Two-photon Rabi model with a Kerr term: lowest level of a sector

A doublet (σz = ±1, σ₊ = σ₋† = |↑⟩⟨↓|) couples to an untruncated oscillator a. In units of a's quantum,
H = a†a + 0.5σz + 0.1a†²a² + 0.25(a² + a†²)(σ₊ + σ₋).
Enclose the lowest energy E among the states that H connects to |1,↓⟩ (one quantum).

Bounds are rounded outwards (lower ones down, upper ones up). Gaps, misses and percentage errors come from the printed numbers.

a²σ₊ annihilates |1,↓⟩, and a†²σ₊ and a†²σ₋ alternately generate |1,↓⟩, |3,↑⟩, |5,↓⟩, |7,↑⟩, |9,↓⟩, …. In this chain d(n) = ⟨n|H|n⟩ and β(n) = ⟨n−1|H|n⟩², counting sites from 0.
|4j+1,↓⟩: d(2j) = (4j+1) − 0.5 + 0.1(4j+1)(4j) = 1.6j² + 4.4j + 0.5, β(2j) = 0.0625(4j+1)(4j).
|4j+3,↑⟩: d(2j+1) = (4j+3) + 0.5 + 0.1(4j+3)(4j+2) = 1.6j² + 6j + 4.1, β(2j+1) = 0.0625(4j+3)(4j+2).
Thus d = 0.5, 4.1, 6.5, 11.7, 15.7, 22.5, 28.1, 36.5, … and β = 0, 0.375, 1.25, 2.625, 4.5, 6.875, 9.75, 13.125, ….

For any weight q > 0, a link can lower the energy by at most qψ(n)² + (β/q)ψ(n−1)², by a completed square. So H ≥ diag R, with R(n) = d(n) − q(n) − β(n+1)/q(n+1) and q(0) = 0. The weights q(2j) = 4j+1 and q(2j+1) = 4j+3 give, for n ≥ 1,
R(2j) = 1.6j² + 4.4j + 0.5 − (4j+1) − 0.0625(4j+2) = 1.6j² + 0.15j − 0.625,
R(2j+1) = 1.6j² + 6j + 4.1 − (4j+3) − 0.0625(4j+4) = 1.6j² + 1.75j + 0.85.
So R = 0.375, 0.85, 1.125, 4.2, 6.075, … and E ≥ R(0) = 0.375.

Now keep sites 0 to 3 exact. Beyond site 3, R(n) ≥ R(4) = 6.075 ≥ x = 0.3925, so there the pivots of H − x, eliminated inwards by p(n) = d(n) − x − β(n+1)/p(n+1), are at least q(n). From q(4) = 9, rounding down:
p(3): 11.3075 − 4.5/9 → 10.8075
p(2): 6.1075 − 2.625/10.8075 → 5.8646
p(1): 3.7075 − 1.25/5.8646 → 3.4943
p(0): 0.1075 − 0.375/3.4943 → 0.0001
All are positive, so E ≥ 0.3925. The state ψ = (200, −35, 7, −1) has Σψ² = 41275 and Σdψ² = 20000 + 5022.5 + 318.5 + 11.7 = 25352.7, and the links subtract 2(7000√0.375 + 245√1.25 + 7√2.625) ≥ 9143.7, so ⟨H⟩ ≤ (25352.7 − 9143.7)/41275 ≤ 0.3928.

The coupling lowers the level by S = d(0) − E ≈ 0.107. Each row is a separate certificate, whose pivots keep more digits than the worked ones.
last site kept | lower (pivots) | upper (chain cut there) | gap/S | time
1 | 0.3915 | 0.3987 | 0.067 | 5 ms
2 | 0.39253 | 0.39294 | 0.0038 | 5 ms
3 | 0.392678 | 0.392691 | 1.2e-4 | 4 ms
4 | 0.39268306 | 0.39268336 | 2.8e-6 | 4 ms
5 | 0.3926832053 | 0.3926832106 | 5.0e-8 | 4 ms

The bound 0.375 misses by 17% of S, of which 85% is ⟨R⟩ − R(0) and 15% the dropped squares. Uncertified, ⟨a†a⟩ ≈ 1.06 and ⟨σz⟩ ≈ −0.940.

Second-order perturbation theory about site 0 gives 0.5 − 0.375/3.6 ≈ 0.39583, which is too high by 2.9% of S. Fourth order adds (0.375/3.6²)(0.375/3.6 − 1.25/6) ≈ −0.00301, and the sum, 0.39282, is too high by 0.13% of S. Without the odd links (rotating-wave approximation) the lowest level is the unpaired |1,↓⟩, at 0.5, which is too high by 100% of S.

With the couplings scaled by λ, new round weights, and the miss and S taken from each row's upper bound:
λ | bound from the least R | E | its miss/S
0.25 | 0.48750 | [0.49347, 0.49348] | 92%
0.5 | 0.4500 | [0.4737, 0.4738] | 91%
1.5 | 0.125 | [0.248, 0.249] | 49%
2 | 0.0000 | [0.0253, 0.0254] | 5.4%
3 | −1.400 | [−0.811, −0.810] | 45%